Infinite repulsion and resonating singlets on a graph of seven sites and eleven bonds

N electrons, at most one to a site, have the one-particle Hamiltonian T for each spin. Enclose the lowest eigenvalue E₀ for
  (a) T = (−c₁†c₂ − c₁†c₃ − c₂†c₃ − c₂†c₄ − c₂†c₆ − c₄†c₅ − 2c₄†c₆ − c₄†c₇ − c₅†c₆ − c₅†c₇ − c₆†c₇ + h.c.) − 2c₂†c₂ − 2c₄†c₄ − 2c₆†c₆; N = 6
  (b) T = (−c₁†c₂ − c₁†c₃ − c₂†c₃ − c₂†c₄ − c₂†c₆ − c₄†c₅ − 2c₄†c₆ − c₄†c₇ − c₅†c₆ − c₅†c₇ − c₆†c₇ + h.c.) − 2c₂†c₂ − c₄†c₄ + c₅†c₅ − 2c₆†c₆ + c₇†c₇; N = 6
  (c) T = (−2c₁†c₂ − c₁†c₃ − 2c₂†c₃ − 2c₂†c₄ − 4c₂†c₆ − c₄†c₅ − 3c₄†c₆ + c₄†c₇ − c₅†c₆ + c₅†c₇ + c₆†c₇ + h.c.) − 14c₂†c₂ − 2c₄†c₄ + c₅†c₅ − 7c₆†c₆; N = 6
  (d) T = (−c₁†c₂ − c₁†c₃ − c₂†c₃ − c₂†c₄ − c₂†c₆ − c₄†c₅ − 2c₄†c₆ − c₄†c₇ − c₅†c₆ − c₅†c₇ − c₆†c₇ + h.c.) − 2c₂†c₂ − c₄†c₄ − c₆†c₆; N = 6

Bounds are rounded outwards (lower ones down, upper ones up). Percentages come from the rounded numbers as printed.

(a) Let P remove double occupancy, so that the Hamiltonian is H = PTP, summed over spins. For b = Σ vᵢcᵢ, the positive operator bPb†, summed over spins, acts as 2Σ vᵢ²(1 − nᵢ) minus the cross terms of b†b (Brandt and Giesekus). With b = c₁ + c₂ + c₃, c₄ + c₅ + c₆ + c₇, c₂ + c₄ + c₆, the vᵢ² add to (1, 2, 1, 2, 1, 2, 1), and
  H = Σ bPb† − 20 + 2n₁ + 2n₂ + 2n₃ + 2n₄ + 2n₅ + 2n₆ + 2n₇.
Filling the six sites with the smallest coefficients gives E₀ ≥ −20 + 12 = −8.

Apply every b† of both spins to the vacuum, and then P. Each Pb† annihilates the result, since Pb†P = Pb† and b†² = 0. Up to a common factor, each b†↑b†↓ places one singlet (i,j) = (c†ᵢ↑c†ⱼ↓ + c†ⱼ↑c†ᵢ↓)/√2 with amplitude vᵢvⱼ. Two coverings of the same sites form loops together, and overlap by (−½)^(N/2 − loops). Each row collects the coverings with the same empty sites:
empty sites | state | squared norm
1 | (2,3)(4,6)(5,7) | 1
2 | (1,3)(4,6)(5,7) | 1
3 | (1,2)(4,6)(5,7) | 1
4 | (1,3)(2,6)(5,7) | 1
5 | (1,3)(2,6)(4,7) + (1,3)(2,4)(6,7) | 1 + 1 − 1 = 1
6 | (1,3)(2,4)(5,7) | 1
7 | (1,3)(2,6)(4,5) + (1,3)(2,4)(5,6) | 1 + 1 − 1 = 1
This state is not zero, the squares vanish on it, and it leaves only the costliest sites empty. The bounds meet, so E₀ = −8.

(b) With b = c₁ + c₂ + c₃, c₄ + c₅ + c₆ + c₇, c₂ + c₄ + c₆, the vᵢ² add to (1, 2, 1, 2, 1, 2, 1), and
  H = Σ bPb† − 20 + 2n₁ + 2n₂ + 2n₃ + 3n₄ + 3n₅ + 2n₆ + 3n₇.
Filling the six sites with the smallest coefficients gives E₀ ≥ −20 + 14 = −6.

The projected product has the parts
empty sites | state | squared norm
1 | (2,3)(4,6)(5,7) | 1
2 | (1,3)(4,6)(5,7) | 1
3 | (1,2)(4,6)(5,7) | 1
4 | (1,3)(2,6)(5,7) | 1
5 | (1,3)(2,6)(4,7) + (1,3)(2,4)(6,7) | 1 + 1 − 1 = 1
6 | (1,3)(2,4)(5,7) | 1
7 | (1,3)(2,6)(4,5) + (1,3)(2,4)(5,6) | 1 + 1 − 1 = 1
The squares vanish on this state. Its energy is the rest of H with every nᵢ = 1, less the empty sites' coefficients averaged by these norms: ⟨H⟩ = −3 − (4·2 + 3·3)/7 = −38/7 ≤ −5.4285.

Hence −6 ≤ E₀ ≤ −5.4285, a gap of 40% of the trial energy's depth below the best single configuration (at −4). Numerically (uncertified) E₀ ≈ −5.6813, so the lower bound has 56% of the slack.

(c) With b = c₁ + 2c₂ + c₃, c₄ + c₅ + c₆ − c₇, 2c₂ + c₄ + 2c₆, the vᵢ² add to (1, 8, 1, 2, 1, 5, 1), and
  H = Σ bPb† − 38 + 2n₁ + 2n₂ + 2n₃ + 2n₄ + 3n₅ + 3n₆ + 2n₇.
Filling the six sites with the smallest coefficients gives E₀ ≥ −38 + 13 = −25.

The projected product has the parts
empty sites | state | squared norm
1 | −4(2,3)(4,6)(5,7) | 16
2 | −2(1,3)(4,6)(5,7) | 4
3 | −4(1,2)(4,6)(5,7) | 16
4 | −4(1,3)(2,6)(5,7) | 16
5 | −4(1,3)(2,6)(4,7) − 2(1,3)(2,4)(6,7) | 16 + 4 − 8 = 12
6 | −2(1,3)(2,4)(5,7) | 4
7 | 4(1,3)(2,6)(4,5) + 2(1,3)(2,4)(5,6) | 16 + 4 − 8 = 12
So ⟨H⟩ = −22 − (64·2 + 16·3)/80 = −121/5 = −24.2.

Hence −25 ≤ E₀ ≤ −24.2, a gap of 67% of the trial energy's depth below the best single configuration (at −23). Numerically E₀ ≈ −24.3292, so the lower bound has 84% of the slack.

(d) With b = c₁ + c₂ + c₃, c₄ + c₅ + c₆ + c₇, c₂ + c₄ + c₆, the vᵢ² add to (1, 2, 1, 2, 1, 2, 1), and
  H = Σ bPb† − 20 + 2n₁ + 2n₂ + 2n₃ + 3n₄ + 2n₅ + 3n₆ + 2n₇.
Filling the six sites with the smallest coefficients gives E₀ ≥ −20 + 13 = −7.

The projected product has the parts
empty sites | state | squared norm
1 | (2,3)(4,6)(5,7) | 1
2 | (1,3)(4,6)(5,7) | 1
3 | (1,2)(4,6)(5,7) | 1
4 | (1,3)(2,6)(5,7) | 1
5 | (1,3)(2,6)(4,7) + (1,3)(2,4)(6,7) | 1 + 1 − 1 = 1
6 | (1,3)(2,4)(5,7) | 1
7 | (1,3)(2,6)(4,5) + (1,3)(2,4)(5,6) | 1 + 1 − 1 = 1
So ⟨H⟩ = −4 − (5·2 + 2·3)/7 = −44/7 ≤ −6.2857.

Hence −7 ≤ E₀ ≤ −6.2857, a gap of 31% of the trial energy's depth below the best single configuration (at −4). Numerically E₀ ≈ −6.3936, so the lower bound has 85% of the slack.